Three-index conditions on a few orbitals: HPNS, (9e, 7o)

The model geometry is planar Cs, with these bond lengths in Å: N–S 1.55; P–N 1.60; P–H 1.44. Angles: S–N–P 157°, H–P–N 97°. Dihedral: S–N–P–H 180°. H is the Coulomb Hamiltonian of 9 electrons in the 7 natural orbitals of a ²A′ CASSCF/cc-pVDZ solution, with 15 inner orbitals (13 a′, 2 a″) kept full. This finite model is defined by its integrals in double precision, and its lower bounds say nothing about the continuum.

Orbitals (Cs labels; main atomic weights):
1 (a′): σ(P–H); P 3p 42%, H 1s 35%
2 (a′): in-plane π(N–S); N 2p 40%, S 3p 39%
3 (a″): π(N–S); S 3p 62%, N 2p 36%
4 (a″): mixed π; P 3p 53%, N 2p 25%
5 (a′): in-plane π*(N–S); S 3p 58%, N 2p 34%
6 (a″): π*(N–S, P–N); P 3p 46%, N 2p 38%
7 (a′): σ*(P–H); H 1s 45%, P 3p 43%

The determinant Φ with occupations |2222100⟩ and unpaired spins up lies at −793.2174 hartree. E is H's lowest doublet eigenvalue, in millihartree (mEh) from there, and −E will be called the correlation energy. On which orbitals must T1 and T2′ be imposed to mend the DQG lower bound?

Energy bounds are rounded outwards (lower ones down, upper ones up). The gaps and percentages that follow come from the printed numbers.

⟨H⟩ is linear in the one- and two-electron density matrices (the moments), so its minimum under conditions that every state obeys is a lower bound, here certified in interval arithmetic. The minimizing moments are called the optimum. With annihilators a, occupations n = a†a and their total N, ⟨B†B⟩ ≥ 0 for any linear combination B of monomials aa (D), a†a† (Q) or a†a (G). For aaa (T1) or a†aa (T2), the three-electron terms cancel in ⟨B†B + BB†⟩ ≥ 0. T2′ is ⟨B†B + CC†⟩ ≥ 0, where C is of type a†aa and B adds single annihilators to it. With S_z = S = 1/2, the sum rules are ⟨X(N↑ − 5)⟩ = ⟨X(N↓ − 4)⟩ = ⟨XS₊⟩ = 0 for X = 1 or a†a.

Full CI (248 ²A′ functions) gives a state Ψ with the leading weights |2222100⟩ 0.885, |2220120⟩ 0.058, |2112210⟩ 0.023, |0222102⟩ 0.0050, |2221110⟩ 0.0048, |2111220⟩ 0.0040 and occupations 1.978, 1.962, 1.961, 1.867, 1.034, 0.172, 0.026. Ψ proves E ≤ −69.9585 and is numerically exact, so a lower bound's gap to that is its own slack. DQG gives E ≥ −75.37 in 0.8 s, a gap of 5.4115 mEh, or 7.7% of the correlation energy.

Restricted to k orbitals, T1 and T2′ are matrices with one row for each operator, or C(2k,3) + 2k C(2k,2) + 2k rows. The DQG optimum, with (uncertified) occupations 1.974, 1.957, 1.956, 1.863, 1.037, 0.182, 0.031, violates them by over 10⁻⁵ on 3 of the 21 pairs, 24 of the 35 triples and 35 of the 35 quadruples of orbitals. An eigenvalue is the least value of a condition's mean square over B with coefficients of norm 1. Each line below adds the conditions on one of the most violated sets to DQG, or on all sets of a size at once, as separate matrices.
orbitals | rows | lowest eigenvalue | E ≥ | DQG gap closed
{4,7} | 32 | −0.0024 | −75.31 | 1.1%
{6,7} | 32 | −0.00069 | −75.37 | 0%
{3,4,6} | 116 | −0.0043 | −75.21 | 3.0%
{4,6,7} | 116 | −0.0039 | −75.26 | 2.0%
{4,5,7} | 116 | −0.0029 | −75.28 | 1.7%
{1,2,5,7} | 288 | −0.0079 | −74.27 | 20%
{1,4,6,7} | 288 | −0.0061 | −74.94 | 7.9%
{2,4,6,7} | 288 | −0.0054 | −75.14 | 4.3%
{4,5,6,7} | 288 | −0.0053 | −75.13 | 4.4%
all pairs | 672 | – | −75.31 | 1.1%
all triples | 4060 | – | −74.95 | 7.8%

Now grow the best of those quadruples, 1 [σ(P–H)], 2 [in-plane π(N–S)], 5 [in-plane π*(N–S)] and 7 [σ*(P–H)], by adding each time the orbital that exposes the lowest eigenvalue. The DQG optimum violates T1 on the set. For B = a₇↓a₂↓a₁↓ (braces are anticommutators), {B†, B} = n₁↓n₂↓n₇↓ + (1−n₁↓)(1−n₂↓)(1−n₇↓) = 1 − n₁↓ − n₂↓ − n₇↓ + n₁↓n₂↓ + n₁↓n₇↓ + n₂↓n₇↓ has the mean 0.0003 in Ψ, but −0.0005 in that optimum.
The DQG optimum violates T2′ on the set. For B = a†₅↓a₇↑a₁↑, {B†, B} = n₁↑(1−n₅↓)n₇↑ + (1−n₁↑)n₅↓(1−n₇↑) = n₅↓ − n₁↑n₅↓ + n₁↑n₇↑ − n₅↓n₇↑ has the mean 0.0042 in Ψ, but −0.0009 in that optimum. With 288 rows on {1,2,5,7} (0.9 s), E ≥ −74.27: 20% of the DQG gap is closed.

Adding orbital 3, 4 or 6 would expose an eigenvalue of −0.0022, −0.0035 or −0.0051, so 6 [π*(N–S, P–N)] is next. The previous optimum violates T1 on the enlarged set. Take B₁ = a₇↓a₆↓a₆↑, B₂ = a₇↓a₂↓a₂↑, B₃ = a₇↓a₅↑a₁↓ and B₄ = a₇↓a₂↓a₁↑.
rounded mean of | Ψ | optimum
{B₁†, B₁} = n₆↑n₆↓n₇↓ + (1−n₆↑)(1−n₆↓)(1−n₇↓) = 1 − n₆↑ − n₆↓ − n₇↓ + n₆↑n₆↓ + n₆↑n₇↓ + n₆↓n₇↓ | 0.88695 | 0.88693
{B₂†, B₂} = n₂↑n₂↓n₇↓ + (1−n₂↑)(1−n₂↓)(1−n₇↓) | 0.00681 | 0.00535
{B₃†, B₃} = n₁↓n₅↑n₇↓ + (1−n₁↓)(1−n₅↑)(1−n₇↓) | 0.00368 | 0.00423
{B₄†, B₄} = n₁↑n₂↓n₇↓ + (1−n₁↑)(1−n₂↓)(1−n₇↓) | 0.00267 | 0.00165
{B₁†, B₂} = [n₇↓ + (1−n₇↓)]a†₆↑a†₆↓a₂↓a₂↑ = a†₆↑a†₆↓a₂↓a₂↑ | −0.01187 | −0.02430
{B₁†, B₃} = [n₇↓ + (1−n₇↓)]a†₆↑a†₆↓a₅↑a₁↓ = a†₆↑a†₆↓a₅↑a₁↓ | 0.00471 | 0.01225
{B₁†, B₄} = [n₇↓ + (1−n₇↓)]a†₆↑a†₆↓a₂↓a₁↑ = a†₆↑a†₆↓a₂↓a₁↑ | 0.00193 | −0.01270
{B₂†, B₃} = [n₇↓ + (1−n₇↓)]a†₂↑a†₂↓a₅↑a₁↓ = a†₂↑a†₂↓a₅↑a₁↓ | 0.00035 | 0.00043
{B₂†, B₄} = [n₂↓n₇↓ − (1−n₂↓)(1−n₇↓)]a†₂↑a₁↑ = −(1 − n₂↓ − n₇↓)a†₂↑a₁↑ | −0.00307 | −0.00226
{B₃†, B₄} = [n₇↓ + (1−n₇↓)]a†₁↓a†₅↑a₂↓a₁↑ = a†₁↓a†₅↑a₂↓a₁↑ | 0.00102 | 0.00073
For B = B₁ + 13B₂ − 7B₃ + 22B₄, the last column gives ⟨B†B + BB†⟩ = 0.88693 + 169×0.00535 + 49×0.00423 + 484×0.00165 − 26×0.02430 − 14×0.01225 − 44×0.01270 − 182×0.00043 − 572×0.00226 − 308×0.00073 = −0.16097, against 1.08690 in Ψ.
The previous optimum violates T2′ on the enlarged set. Take B₁ = a†₆↓a₇↑a₂↑ and B₂ = a†₆↓a₇↑a₁↑.
rounded mean of | Ψ | optimum
{B₁†, B₁} = n₂↑(1−n₆↓)n₇↑ + (1−n₂↑)n₆↓(1−n₇↑) = n₆↓ − n₂↑n₆↓ + n₂↑n₇↑ − n₆↓n₇↑ | 0.0088 | 0.0036
{B₂†, B₂} = n₁↑(1−n₆↓)n₇↑ + (1−n₁↑)n₆↓(1−n₇↑) | 0.0043 | −0.0002
{B₁†, B₂} = [(1−n₆↓)n₇↑ − n₆↓(1−n₇↑)]a†₂↑a₁↑ = −(n₆↓ − n₇↑)a†₂↑a₁↑ | −0.0041 | −0.0037
The last column's −0.0002 for B₂ is already impossible, and the cross term makes it worse. For B = B₁ + B₂, ⟨B†B + BB†⟩ = 0.0036 − 0.0002 − 2×0.0037 = −0.0040, against 0.0049 in Ψ. With 580 rows on {1,2,5,6,7} (1.3 s), E ≥ −73.78: 29% of the DQG gap is closed.

Adding orbital 3 or 4 would expose an eigenvalue of −0.0025 or −0.0083, so 4 [mixed π] is next. The previous optimum violates T1 on the enlarged set. Take B₁ = a₆↑a₁↓a₁↑, B₂ = a₇↑a₄↓a₂↑ and B₃ = a₇↑a₄↓a₁↑, with {B₁†, B₂} = 0.
rounded mean of | Ψ | optimum
{B₁†, B₁} = n₁↑n₁↓n₆↑ + (1−n₁↑)(1−n₁↓)(1−n₆↑) = 1 − n₁↑ − n₁↓ − n₆↑ + n₁↑n₁↓ + n₁↑n₆↑ + n₁↓n₆↑ | 0.0887 | 0.0901
{B₂†, B₂} = n₂↑n₄↓n₇↑ + (1−n₂↑)(1−n₄↓)(1−n₇↑) | 0.0091 | 0.0059
{B₃†, B₃} = n₁↑n₄↓n₇↑ + (1−n₁↑)(1−n₄↓)(1−n₇↑) | 0.0049 | 0.0023
{B₁†, B₃} = [n₁↑ + (1−n₁↑)]a†₁↓a†₆↑a₇↑a₄↓ = a†₁↓a†₆↑a₇↑a₄↓ | −0.0057 | −0.0142
{B₂†, B₃} = [n₄↓n₇↑ − (1−n₄↓)(1−n₇↑)]a†₂↑a₁↑ = −(1 − n₄↓ − n₇↑)a†₂↑a₁↑ | −0.0041 | −0.0039
For B = B₁ + 2B₂ + 4B₃, the last column gives ⟨B†B + BB†⟩ = 0.0901 + 4×0.0059 + 16×0.0023 − 8×0.0142 − 16×0.0039 = −0.0255, against 0.0923 in Ψ.
The previous optimum violates T2′ on the enlarged set. Take B₁ = a†₇↓a₆↑a₁↓ and B₂ = a†₇↓a₇↑a₄↓.
rounded mean of | Ψ | optimum
{B₁†, B₁} = n₁↓n₆↑(1−n₇↓) + (1−n₁↓)(1−n₆↑)n₇↓ = n₇↓ + n₁↓n₆↑ − n₁↓n₇↓ − n₆↑n₇↓ | 0.0902 | 0.0904
{B₂†, B₂} = n₄↓n₇↑(1−n₇↓) + (1−n₄↓)(1−n₇↑)n₇↓ | 0.0027 | 0.0002
{B₁†, B₂} = [(1−n₇↓) + n₇↓]a†₁↓a†₆↑a₇↑a₄↓ = a†₁↓a†₆↑a₇↑a₄↓ | −0.0057 | −0.0142
In the last column the cross term's size exceeds the Cauchy–Schwarz limit √(0.0904×0.0002) = 0.0043. For B = B₁ + 5B₂, ⟨B†B + BB†⟩ = 0.0904 + 25×0.0002 − 10×0.0142 = −0.0466, against 0.1007 in Ψ. With 1,024 rows on {1,2,4,5,6,7} (2.9 s), E ≥ −71.705: 68% of the DQG gap is closed.

Orbital 3 [π(N–S)] comes last. With 1,652 rows on {1,2,3,4,5,6,7} (10 s), E ≥ −70.0964: 97% of the DQG gap is closed, and 0.1379 mEh (0.20% of the correlation energy) is left.

So 6 of the 7 orbitals, with 62% of the rows, bring 69% of what all 7 gain.